Density-matrix conditions for a C₁₀H₁₀ hydrocarbon with one pentagon in the Hubbard model

The molecule is C₁₀H₁₀, with the SMILES C=CC1=CC=C(C=C)C1=C. Its 10 carbons, numbered in that order, have one π orbital each, and the 10 bonds are 1–2–…–8, 9–10, 3–9 and 6–9. The Hamiltonian is H = −t Σ hᵢⱼ + U Σ nᵢ↑nᵢ↓, where hᵢⱼ = Σσ (c†ᵢσ cⱼσ + h.c.) hops along a bond. Here t = 1 and U = 2, so energies are in units of t.

We bound E₀, the lowest energy of this finite lattice model with 10 π electrons and any spin, by minimizing ⟨H⟩ under conditions that every two-electron density matrix obeys. The dual solutions are verified in interval arithmetic.

Bounds are rounded outwards (lower ones down, upper ones up, after a tiny safety margin that can shift even round values). Gaps, gains and their percentages come from the printed numbers.

The Hückel levels are −2.330, −1.532, −1 (twice), −0.347, 0.202, 1 (twice), 1.879 and 2.128, so 10 free electrons close a shell below a gap of 0.549. The best determinant found, which breaks spin symmetry with |n↑ − n↓| up to 0.50, gives E₀ ≤ −7.4447 and a Lanczos vector of spin 0 over 63,504 determinants gives E₀ ≤ −8.2089, a correlation energy of 0.7642.

Averaged over spin rotations and the symmetry (1↔8, 2↔7, 3↔6, 4↔5), the one- and two-electron density matrices have 1358 distinct entries, which fix ⟨H⟩ and are tied by ⟨Σnᵢ⟩ = 10 and ⟨c†c(Σnᵢ − 10)⟩ = 0. Condition D asks for ⟨A†A⟩ ≥ 0 for every combination A of products cc, which gives blocks of 55 singlet and 45 triplet pairs. Alone, it lets all 45 electron pairs take the ground state of two electrons with the one-body terms divided by 9. That energy is at least −0.4623 for a singlet and −0.4292 for a triplet, so E₀ ≥ 45×(−0.4623) = −20.8035. This puts 8.65 electrons in one orbital.

Q does the same for c†c†, and G for c†c less a constant, with 100 charge and 100 spin operators. T1 and T2 ask for ⟨A†A + AA†⟩ ≥ 0 with A made of ccc or of c†cc, in which three-electron terms cancel. Here their terms lie on at most two atoms or on one of the 13 connected triples. Symmetry splits the blocks further.

conditions | largest block | seconds | E₀ ≥ | gap/correlation energy
DQ | 31 | 2.0 | −9.650 | 189%
DG | 52 | 6.3 | −8.406 | 26%
DQG | 52 | 7.8 | −8.3657 | 21%
DQG + T1 | 59 | 9.2 | −8.3181 | 14%
DQG + T2 terms within a bond | 52 | 8.6 | −8.3657 | 21%
DQG + T2 terms on any two atoms | 144 | 11 | −8.3150 | 14%
DQG + T1 + T2 | 183 | 23 | −8.2711 | 8.1%

The optima found violate the missing conditions by these lowest eigenvalues, for A with a unit vector of coefficients over distinct products of spin orbitals.

optimum | Q (singlet, triplet) | G (charge, spin) | T1 (spin ½, 3/2) | T2 (spin ½, 3/2)
D | −3.7, −3.7 | −9.9, −35 | −3.3, −2.9 | −21, −20
DQ | imposed | −0.40, −0.39 | −0.081, −0.037 | −0.42, −0.33
DG | −0.065, −0.0073 | imposed | −0.020, −0.0039 | −0.027, −0.010
DQG | imposed | imposed | −0.0073, −0.0022 | −0.012, −0.0092
DQG + T1 | imposed | imposed | imposed | −0.0085, −0.0085

A most violated T2 operator at the DQG optimum has 30%, 65% and 5% of its weight on one, two and three atoms. Of the 0.0946 that T1 and T2 gain together, T1 alone brings 50% and T2 within bonds 0%. Taking one block out of DQG lowers its unrounded bound by 0.173 for G's spin block, 0.059 for G's charge block, 0.036 for D's singlets, 0.035 for Q's singlets and 0.001 for D's triplets, and by under 0.001 for Q's triplets. Some of the uncertified optimal moments compare with the symmetry-averaged trial state's as follows.

moment | DQ | DQG | all five | trial state
⟨n₁⟩ | 1.010 | 1.009 | 1.008 | 1.011
⟨n₂⟩ | 1.002 | 0.999 | 0.998 | 1.001
⟨n₃⟩ | 1.031 | 1.032 | 1.032 | 1.037
⟨n₄⟩ | 1.019 | 1.022 | 1.021 | 1.022
⟨n₉⟩ | 0.972 | 0.980 | 0.981 | 0.975
⟨n₁↑n₁↓⟩ | 0.087 | 0.136 | 0.142 | 0.147
⟨n₂↑n₂↓⟩ | 0.085 | 0.161 | 0.166 | 0.169
⟨n₃↑n₃↓⟩ | 0.107 | 0.179 | 0.194 | 0.205
⟨n₄↑n₄↓⟩ | 0.100 | 0.166 | 0.177 | 0.186
⟨n₉↑n₉↓⟩ | 0.075 | 0.157 | 0.167 | 0.169
⟨h₁₂⟩ | 1.643 | 1.545 | 1.569 | 1.599
⟨h₂₃⟩ | 0.792 | 0.910 | 0.890 | 0.860
⟨h₃₄⟩ | 1.348 | 1.229 | 1.276 | 1.338
⟨h₃₉⟩ | 0.654 | 0.753 | 0.747 | 0.709
⟨h₄₅⟩ | 0.943 | 1.069 | 1.043 | 0.999
⟨S₁·S₂⟩ | −0.900 | −0.418 | −0.416 | −0.426
⟨S₂·S₃⟩ | −0.239 | −0.150 | −0.131 | −0.114
⟨S₃·S₄⟩ | −0.635 | −0.256 | −0.268 | −0.280
⟨S₃·S₉⟩ | −0.149 | −0.097 | −0.083 | −0.064
natural occupation 4 | 1.921 | 1.890 | 1.891 | 1.904
natural occupation 5 | 1.910 | 1.736 | 1.759 | 1.838
natural occupation 6 | 0.090 | 0.276 | 0.256 | 0.173
natural occupation 7 | 0.079 | 0.103 | 0.094 | 0.094

As U varies, the first three rungs give these lower bounds.

U | best determinant | trial spin | E₀ ≤ | DQ | DG | DQG | last gap/correlation energy
−4 | −24.358 | 0 | −25.703 | −180.001 | −26.162 | −26.102 | 30%
1 | −9.896 | 0 | −10.101 | −10.697 | −10.151 | −10.141 | 20%
2 | −7.4447 | 0 | −8.2089 | −9.650 | −8.406 | −8.3657 | 21%
4 | −4.323 | 0 | −5.601 | −8.285 | −6.116 | −6.044 | 35%
8 | −2.229 | 0 | −3.197 | −6.692 | −3.842 | −3.780 | 60%
16 | −1.122 | 0 | −1.664 | −5.006 | −2.153 | −2.123 | 85%